9 repelling beads joined by 13 springs

Classical beads a to i move in a plane. Each of the springs ab, bc, be, bf, cd, cg, ch, de, dg, di, ef, eh, fg has the energy r²/2, and each of the 36 pairs of beads adds −ln r, r being their distance. Springs can cross. Enclose the lowest energy E₀.

Bounds are rounded outwards (lower ones down, upper ones up), the best c down, and energies in other dimensions up. Unless stated otherwise, gaps come from the printed bounds, and shares of the gap are rounded so that they add up.

For any w > 0, −ln r ≥ m(w) − wr²/2 with m = (1 + ln w)/2, and equality at w = 1/r². Giving each pair a weight w leaves Σ m(w) plus a quadratic form in the positions, with the matrix Ω = L − L(w), where L is the springs' graph Laplacian and L(w) that of the weights. So Ω ⪰ 0 proves E₀ ≥ Σ m(w).

Equal weights. The degrees are 1, 4, 4, 4, 4, 3, 3, 2, 1, and det(λ − L) = λ(λ − 1)(λ³ − 12λ² + 43λ − 45)(λ⁴ − 13λ³ + 57λ² − 94λ + 41). Its lowest nonzero root, 0.667, must cover the eigenvalue 9w of L(w), so w = 0.07411 (rounded down) and E₀ ≥ −28.84.

Paths. There are 13, 16, 6, 1 pairs at graph distances D = 1, 2, 3, 4. Try w = c/D². By Cauchy–Schwarz a pair's r² is at most D times the sum of r² along a shortest path, so it loads each spring there by c/D, shared equally among such paths. The loads, divided by c, are
ab di: 1 + 3/2 + 3/3 + 1/4 = 3.75
bc de: 1 + (10/3)/2 + 2/3 + (1/2)/4 = 3.4583
be cd: 1 + (7/3)/2 + (3/2)/3 + (1/2)/4 = 2.7917
ch eh: 1 + (7/3)/2 + 1/3 = 2.5
fg: 1 + 2/2 + 1/3 = 2.3333
bf cg dg ef: 1 + 2/2 + (1/2)/3 = 2.1667
Loads up to 1 keep Ω ⪰ 0, so c ≈ 0.2667. The unrounded c gives m ≈ −0.1609, −0.8540, −1.2595, −1.5472 and E₀ ≥ −24.86. Testing Ω directly allows c = 0.3469, for −20.13.

Free weights. E is convex in the Gram matrix of the beads, so its minimum in 8 dimensions is easy to find, and its unrounded distances give the best w, here rounded down.
pairs | D | r | w | m | r in 2D
ab di | 1 | 2.062 | 0.235 | −0.2241 | 2.06
bc de | 1 | 2.093 | 0.228 | −0.2392 | 2.25
be cd | 1 | 1.518 | 0.433 | 0.0815 | 1.33
bf dg | 1 | 1.308 | 0.584 | 0.2311 | 1.28
cg ef | 1 | 1.382 | 0.523 | 0.1759 | 1.38
ch eh | 1 | 1.488 | 0.451 | 0.1019 | 1.46
fg | 1 | 1.568 | 0.406 | 0.0493 | 1.58
ac ei | 2 | 4.100 | 0.0594 | −0.9117 | 4.30
ae ci | 2 | 3.513 | 0.081 | −0.7567 | 3.35
af gi | 2 | 3.121 | 0.102 | −0.6414 | 3.09
bd | 2 | 3.351 | 0.089 | −0.7096 | 3.45
bg df | 2 | 2.570 | 0.151 | −0.4452 | 2.66
bh dh | 2 | 2.468 | 0.164 | −0.4039 | 2.53
ce | 2 | 1.164 | 0.737 | 0.3474 | 0.96
cf eg | 2 | 1.838 | 0.296 | −0.1087 | 1.85
fh gh | 2 | 2.782 | 0.129 | −0.5240 | 2.83
ad bi | 3 | 5.411 | 0.0341 | −1.1892 | 5.51
ag fi | 3 | 4.535 | 0.0486 | −1.0121 | 4.64
ah hi | 3 | 4.192 | 0.0568 | −0.9341 | 4.25
ai | 4 | 7.470 | 0.0179 | −1.5115 | 7.56
Ω has the diagonal 0.365, 2.082, 1.192, 2.082, 1.192, 0.76, 0.76, 0.398, 0.365, and exact elimination finds only the positive pivots 0.365, 0.479, 0.307, 1.61, 0.616, 0.006, 0.004, 0.002. So E₀ ≥ −15.43. Weights of 14 digits (<0.01 s) give −15.40, and with the best of 150 descents in 2D,
−15.40 ≤ E₀ ≤ −15.29.

Relative to the spring energy, which the virial theorem fixes at 18, the gap is 75% with equal weights, 53% with paths, 27% with the best c and 0.61% with free weights. The relaxed optimum spans 3 dimensions (numerically), with Σx² = 34.8, 5.09, 0.659 along its principal axes. The trial has Σx² = 36.2, 5.32. Of the gap, from unrounded values, 5.4% is the quadratic form Ω, and the tangents lose 94.6%, led by the rows of be (33.2%), ce (31.7%) and bc (11.6%). The best energies found in 1D (−11.03) and in 3D (−15.39) obey the same bound.